A donor in a parabolic wire and a transverse magnetic field

The confinement has ω_x = 0.25 and ω_z = 0.25, and B = 0.5 lies along z. In effective atomic units and without spin, H = ½(p + A)² + 0.03125x² + 0.03125z² − 1/r, with A = (0, ½x, 0). Enclose E, the second level with even parity under (x, y) → (−x, −y) and even parity under z → −z, in the 3D continuum.

Bounds, including intermediate ones, are rounded outwards (lower ones down, upper ones up). Gaps and percentages come from the printed numbers.

Expanded, H = H₀ − 1/r with H₀ = ½p² + (5/32)x² + 0.03125z² + ½x p_y. Its normal modes have Ω⁴ − 0.3125Ω² = 0, or Ω = 0 and 0.5590; Ω = 0.25 along z. So its spectrum in the sector starts at E₀ ≈ 0.4045.

Giving 0.095p² to the attraction puts its level n = 2 at −0.125/0.19. Then H₀ − 0.095p² has Ω⁴ − 0.253125Ω² = 0, or Ω = 0 and 0.5031; Ω = 0.225 along z, so it's at least 0.3640. Together, E ≥ −0.2939.

To prove E ≥ ε, show that H − ε has at most one negative eigenvalue. For a share t of the kinetic energy, write H − ε = [t(p² + λ²)/2 − 1/r] + W. The bracket is diagonal in the Sturmians, which are Coulomb functions with the common exponent λ and ⟨1/r⟩ = 1. Its entries are tλn − 1, with n = radial nodes + ℓ + 1, so only the first few are negative. If W ≥ 0, then W ≥ WP(PWP)⁻¹PW for any projector P (Aronszajn), and with P on a few Sturmians that leaves a finite matrix. For one function φ, with w = ⟨s, Wφ⟩ on each Sturmian s, the determinant changes sign, so that one negative eigenvalue is lifted, if ⟨φ, Wφ⟩ + Σw²/(tλn − 1) < 0. Sturmians left out of a table have w = 0.

Take t = 0.19, λ = 2 and ε = −0.03. Then H₀ − 0.095p² has Ω⁴ − 0.253125Ω² = 0, or Ω = 0 and 0.5031; Ω = 0.225 along z, so it's at least 0.36405. That is at least ε + tλ²/2 = 0.35, so W ≥ 0. For the single Sturmian φ with nℓ, m = 2s, 0,
  Wφ = [3.24/r − 1.97 + (5/32)x² + 0.03125z² + ½x p_y]φ.
The table has each operator's element between s and φ at λ = 1. By scaling, w is their sum with the weights −1.97/2 = −0.985, 0.15625/2³ ≈ 0.019531, 0.03125/2³ ≈ 0.0039063 and 0.5/2 = 0.25, plus 3.24 for s = φ.
s (nℓ, m) | overlap | x² | z² | x p_y | w | tλn − 1 | w²/(tλn − 1)
1s, 0 | −√2/2 | −3√2/2 | −3√2/2 | 0 | 0.6468 | −0.62 | −0.6748
2s, 0 | 2 | 7 | 7 | 0 | 1.434 | −0.24 | −8.568
3s, 0 | −√6/2 | −4√6 | −4√6 | 0 | 0.9767 | 0.14 | 6.814
3d, 2 | 0 | −15√2/4 | 0 | −√2/2 | −0.2804 | 0.14 | 0.5616
3d, 0 | 0 | 5√3/2 | −5√3 | 0 | 0.05074 | 0.14 | 0.01839
3d, −2 | 0 | −15√2/4 | 0 | √2/2 | 0.07320 | 0.14 | 0.03827
4s, 0 | 0 | 9√2/2 | 9√2/2 | 0 | 0.1492 | 0.52 | 0.04281
4d, 2 | 0 | 3√3 | 0 | √3/2 | 0.3180 | 0.52 | 0.1945
4d, 0 | 0 | −3√2 | 6√2 | 0 | −0.04972 | 0.52 | 0.0048
4d, −2 | 0 | 3√3 | 0 | −√3/2 | −0.1150 | 0.52 | 0.02543
5s, 0 | 0 | −√10/2 | −√10/2 | 0 | −0.03706 | 0.9 | 0.0015
5d, 2 | 0 | −√42/4 | 0 | 0 | −0.03164 | 0.9 | 0.0011
5d, 0 | 0 | √7/2 | −√7 | 0 | 0.01550 | 0.9 | 2.7e-4
5d, −2 | 0 | −√42/4 | 0 | 0 | −0.03164 | 0.9 | 0.0011
The last column and ⟨φ, Wφ⟩ = 1.434 add up to −0.11 < 0. That lifts one of the two negative eigenvalues, so E ≥ −0.03.

Now P takes all Sturmians with n ≤ N. The upper bound is Rayleigh–Ritz's in the same shells, with its own λ, and both are checked in interval arithmetic.
N | functions | λ | t | lower | upper | gap/binding | seconds, given λ
2 | 2 | 1.8 | 0.191 | 0.054 | 0.78 | 2.9 | 0.04
3 | 6 | 1.6 | 0.185 | 0.128 | 0.32 | 0.76 | 0.03
5 | 19 | 1.6 | 0.175 | 0.141 | 0.199 | 0.23 | 0.05
7 | 44 | 1.6 | 0.173 | 0.1464 | 0.166 | 0.078 | 0.08
10 | 110 | 1.6 | 0.171 | 0.1494 | 0.1541 | 0.019 | 0.1
14 | 280 | 1.6 | 0.1698 | 0.15112 | 0.15183 | 0.0028 | 1
17 | 489 | 1.6 | 0.1696 | 0.15144 | 0.15165 | 8.3e-4 | 2
With E₀ ≈ 0.404508, the binding energy obeys 0.25285 ≤ E₀ − E ≤ 0.25307, and relative gaps use its lower end. The earlier lower bounds fall short of the best upper one by 176% (shared kinetic energy) and 72% (one-function projection).

Keeping only the lowest angular momenta, at N = 14 and the same λ, with t searched afresh:
max ℓ | its weight in ψ at N = 17 (uncertified) | lower | upper
0 | 0.2538 | none found | 0.623
2 | 0.6806 | 0.140 | 0.217
4 | 0.0535 | 0.1479 | 0.169
6 | 0.0094 | 0.1501 | 0.1573
8 | 0.0021 | 0.15089 | 0.1534

The best Ritz function's moments (uncertified) are ⟨1/r⟩ ≈ 0.333, ⟨x²⟩ ≈ 2.03, ⟨y²⟩ ≈ 9.13, ⟨z²⟩ ≈ 1.69 and ⟨L_z⟩ ≈ −0.670.

Other levels, bounded the same way:
sector | level | lower | upper | level − E ≥ | ≤
even m, odd in z | 1 | 0.24374 | 0.24377 | 0.09209 | 0.09233
odd m, even in z | 1 | 0.02489 | 0.02496 | −0.12676 | −0.12648
odd m, odd in z | 1 | 0.37920 | 0.37944 | 0.22755 | 0.22800
even m, even in z | 1 | −0.40174 | −0.40173 | −0.55339 | −0.55317

Varying B:
B | E₀ | binding at least | at most
0.175 | 0.2776 | 0.16703 | 0.16743
0.35 | 0.3401 | 0.21042 | 0.21099
0.5 | 0.4045 | 0.25285 | 0.25307
0.7 | 0.4967 | 0.3043 | 0.3058